Bottom of the lowest band, from local energies, in a rectangular lattice with plane group p2gg

A particle in the infinite continuum has H = −∇² + V, where

V = 6 C₁ + 5 C₂
C₁ = cos x cos y
C₂ = sin 2x sin y

The coordinates are the phases bᵢ·r of the cell's reciprocal basis, so ∇² = ∂x² + 1.5∂y², with energies in units of ħ²b₁²/2m. Reciprocal vectors G = (h, j) have integer entries, and |G|² = h² + 1.5j². Bound the least energy E₀, which is measured from V's mean.

Bounds are rounded outwards (lower ones down, upper ones up). Percentages come from the printed numbers.

Term by term V ≥ −(6×1 + 5×1) = −11, and subdividing the cell proves V ≥ v = −6.81. To improve on E₀ ≥ −6.81, write H = (∇ + ∇S)†·(∇ + ∇S) + ε, with S real and periodic. Here ε = V + ∇²S − |∇S|² is the local energy of exp(−S). The first term is nonnegative and annihilates exp(−S), so min ε ≤ E₀ ≤ max ε (Barta).

Build S from C₁ and C₂. Each symmetrized wave C below has −∇²C = tC, so its coefficient in ∇Cᵢ·∇Cⱼ is that in CᵢCⱼ times (tᵢ + tⱼ − t)/2.

wave | t | size at most
C₁ | 2.5 | 1
C₂ | 5.5 | 1
C₃ = cos 2x | 4 | 1
C₄ = cos 2y | 6 | 1
C₅ = sin x sin 2y | 7 | 1
C₆ = cos 2x cos 2y | 10 | 1
C₇ = sin 3x sin 2y | 15 | 1
C₈ = cos 4x | 16 | 1
C₉ = cos 4x cos 2y | 22 | 1

C₁² = 1/4 + (1/4) C₃ + (1/4) C₄ + (1/4) C₆, so |∇C₁|² = 5/8 + (1/8) C₃ − (1/8) C₄ − (5/8) C₆
C₁C₂ = (1/4) C₅ + (1/4) C₇, so ∇C₁·∇C₂ = (1/8) C₅ − (7/8) C₇
C₂² = 1/4 − (1/4) C₄ − (1/4) C₈ + (1/4) C₉, so |∇C₂|² = 11/8 − (5/8) C₄ + (5/8) C₈ − (11/8) C₉

For S = s₁C₁ + s₂C₂, ε has mean −0.625 s₁² − 1.375 s₂², and its terms include C₁ times 6 − 2.5 s₁ and C₂ times 5 − 5.5 s₂.

The coefficients 2.4 and 10/11 would make ∇²S cancel V. Tuned for a term-by-term estimate, S = 0.45 C₁ + 0.57 C₂ gives
ε = −0.5733 + 4.875 C₁ + 1.865 C₂ − 0.0253125 C₃ + 0.228375 C₄ − 0.064125 C₅ + 0.1265625 C₆ + 0.448875 C₇ − 0.2030625 C₈ + 0.4467375 C₉.
The waves add up to at most 8.284 in size, so E₀ ≥ −8.86, which is no better than v.

Tuned for the true minimum, S = 0.98 C₁ + 0.51 C₂ gives
ε = −0.9578875 + 3.55 C₁ + 2.195 C₂ − 0.12005 C₃ + 0.2826125 C₄ − 0.12495 C₅ + 0.60025 C₆ + 0.87465 C₇ − 0.1625625 C₈ + 0.3576375 C₉.
Subdivision proves −3.81 ≤ ε ≤ 3.7 everywhere.

Since min ε is concave in S, it can be maximized numerically, and then proved by subdivision. The listed waves join S in order of their terms' sizes in the last ε above. The shortfall is measured from the upper end of −3.0513 ≤ E₀ ≤ −3.0512, which Ritz's method and a Schur complement give in 458 fully symmetric functions (the ground state is positive, so it has that symmetry).

waves in S | rounded coefficients of C₁, C₂ | E₀ ≥ | relative shortfall | time
C₁ and C₂ | 0.98, 0.51 | −3.809 | 25% | 28 ms
+ C₆, C₇ | 1.3, 0.59 | −3.503 | 15% | 26 ms
+ C₄, C₈, C₉ | 1.4, 0.64 | −3.325 | 9.0% | 53 ms
+ C₃, C₅ | 1.4, 0.63 | −3.266 | 7.0% | 60 ms
+ 9 more from the previous row's ε | 1.6, 0.69 | −3.131 | 2.6% | 0.2 s
+ 18 more from the previous row's ε | 1.7, 0.74 | −3.071 | 0.65% | 1.2 s

Add one wave to C₁ and C₂ and optimize again, for six of the seven others. C₄ with a rounded coefficient of 0.031 gives E₀ ≥ −3.668 (removing 19% of the shortfall), C₆ with 0.035 gives −3.595 (28%), C₇ with −0.019 gives −3.747 (8.2%), C₈ with −0.011 gives −3.690 (16%) and C₉ with 0.014 gives −3.705 (14%). C₅ removes little or nothing.

Second-order perturbation theory gives −6²×(1/4)/2.5 − 5²×(1/4)/5.5 ≈ −4.736, which is provably too low, by about 55% of |E₀|.